The quadrupole moment Θ_xx of 2-thiouracil from density matrices under an energy cap

2-Thiouracil, C₄H₄N₂OS, is the planar ring NH–C(S)–NH–C(O)–CH–CH, numbered 1 to 6 in that order, with S7 on C2 and O8 on C4. The ring atoms lie on a circle in the yz plane, with z pointing from its centre to N1 and numbers increasing from +z towards +y, and outside bonds are radial. It has N1–C2 = 1.37, C2–N3 = 1.37, N3–C4 = 1.40, C4–C5 = 1.47, C5–C6 = 1.36, C6–N1 = 1.37, C2–S7 = 1.67, C4–O8 = 1.22, N–H = 1.01 and C–H = 1.09 Å. Ĥ is the Coulomb Hamiltonian of 10 π electrons (56 more are frozen) in 8 orbitals: π₁² π₂² π₃² π₄² π₅² of Hartree–Fock (RHF) in cc-pVDZ, and the 3 virtual π combinations closest to the STO-3G space. Its rounded integrals define a finite-basis problem, not the continuum one. Energies are in mEh, with totals counted from E(RHF) = −735.139 Eh. The Fock levels are π₁ −659, π₂ −567 (33% on N1), π₃ −495 (32% on N3), π₄ −388, π₅ −329 (63% on S7), π₆ 166 (31% on C6), π₇ 187 (33% on C2) and π₈ 368 (31% on C4). Percentages are uncertified weights of orbitals on atoms and, below, of vectors in excitations i → a of the RHF determinant (only the largest are listed).

ψ is the lowest of 1176 ¹A′ states (in Cs), and A is the quadrupole moment Θ_xx, ½Σq(3x² − r²) over all charges q, about the centre of nuclear charge (in ea₀²). Operators are projected on these states. Enclose ⟨A⟩ in ψ by semidefinite programs over the 1108 elements of the one- and two-electron density matrices, given the electron number N, the spin S and an upper bound U on the energy. Bounds are rounded outwards. Widths are taken from the printed bounds; other table entries, intermediate steps and diagnostics use unrounded values.

The one-electron matrix of A has the rounded eigenvalues −0.06, 0.89, 2.77, 3.57, 5.31, 6.39, 8.66, 12.88, and the nuclei and frozen electrons add −49.40. Filling the unrounded ones from either end with 5 pairs gives A₋ = −24.5 ≤ A ≤ A₊ = 24.3. Shell by shell, RHF gives −49.398 (nuclei and frozen electrons) + 2×2.139 (π₁) + 2×5.270 (π₂) + 2×4.441 (π₃) + 2×6.545 (π₄) + 2×6.736 (π₅) ≈ 0.86. Every state has ⟨O†O⟩ ≥ 0 for O ~ aa (D), a†a† (Q) and a†a (G), and ⟨O†O + OO†⟩ ≥ 0 for aaa (T1). For O ~ a†a that keep its spin and spatial symmetry, the eigenstate ψ also obeys 28 Brillouin equations ⟨[Ĥ, O]⟩ = 0 (B) and, being the lowest, stability, ⟨[O†, [Ĥ, O]]⟩ ≥ 0 (St). So ⟨A⟩ lies between the extremes of A over all density matrices that pass these tests and have ⟨Ĥ⟩ ≤ U; no gap is needed. With U = −61.62, from full CI, verified dual solutions give these intervals, whose widths are in units of 0.805, the distance from RHF's 0.865 to the uncertified true 0.060:
conditions | largest block | seconds | energy ≥ | ⟨A⟩ | width
D and occupations ≤ 2 | 36 | 2.8 | −3658 | [−24.5, 24.3] | 61
DQ | 36 | 4.5 | −213 | [−7.5, 9.8] | 21
DQG | 64 | 11 | −70.0 | [−1.8, 2.0] | 4.7
DQG + B | 64 | 9.9 | −70.0 | [−0.8, 0.9] | 2.1
DQG + T1 | 168 | 38 | −65.1 | [−1.2, 1.3] | 3.1
DQG + T1 + B | 168 | 37 | −65.1 | [−0.47, 0.52] | 1.2

B removes 55% of the DQG width. It cannot raise the energy bound, since the relaxed set is closed under orbital rotations. T1 takes the distance from that bound to U from 8.38 to 3.48, for which a square-root law predicts a width of 3.8×√(3.48/8.38) ≈ 2.4; it is 2.5. Keeping occupations between 0 and 2, DQG + B gives [−0.9, 1.0] without D, [−1.6, 1.4] without Q and [−6.6, 6.8] without G.

On states of this N and S, with the squares O†O sorted by O's spin, the DQG certificates read, with rounded multipliers, A + 1.8 ⪰ 0.113(U − Ĥ) + squares, whose mean in ψ includes 57% from singlet G, 18% from singlet Q and 14% from triplet G; and 2.0 − A ⪰ 0.111(U − Ĥ) + squares, whose mean in ψ includes 51% from singlet G, 20% from triplet G and 18% from singlet Q. DQG's extreme one-electron density matrices (uncertified) differ most in:
element | of A | at the minimum | in ψ | at the maximum
π₅–π₇ | 1.84 | −0.093 | −0.023 | 0.071
π₄–π₆ | 2.03 | −0.106 | −0.043 | 0.042
π₃–π₇ | 2.58 | −0.091 | −0.016 | 0.050
π₅–π₆ | 1.37 | −0.068 | 0.009 | 0.068
The minimum has |⟨[Ĥ, O]⟩| = 89 for the rotation of π₃ into π₇, and a violated doublet T1 condition, led by a(π₄) a(π₄) a(π₈). The maximum has |⟨[Ĥ, O]⟩| = 90 for the rotation of π₃ into π₇, and a violated doublet T1 condition, led by a(π₄) a(π₄) a(π₈).

Looser caps give these intervals, beside the extremes over genuine states under the same cap:
cap U | all ¹A′ states (uncertified) | DQG | DQG + B | DQG + B + St
none | – | [−24.5, 24.3] | [−19.9, 22.3] | [−10.8, 10.5]
0 (RHF) | [−5.0, 5.0] | [−5.4, 5.4] | [−2.7, 2.2] | [−2.7, 2.2]
−58.6 (CISD) | [−1.1, 1.2] | [−2.2, 2.3] | [−1.0, 1.0] | [−1.0, 1.0]
−61.62 (full CI) | [0.015, 0.105] | [−1.8, 2.0] | [−0.8, 0.9] | [−0.8, 0.9]

Under the RHF cap, DQG + B gives a narrower interval than perfect knowledge of which density matrices belong to states would. With no cap, B and St leave 44% of DQG's interval, and B alone 86%. The RHF value, 0.865, is first excluded by DQG + T1 + B, and that proves that correlation in this space lowers ⟨A⟩ by 0.34 to 1.34 ea₀². The sign of ⟨A⟩ is left open.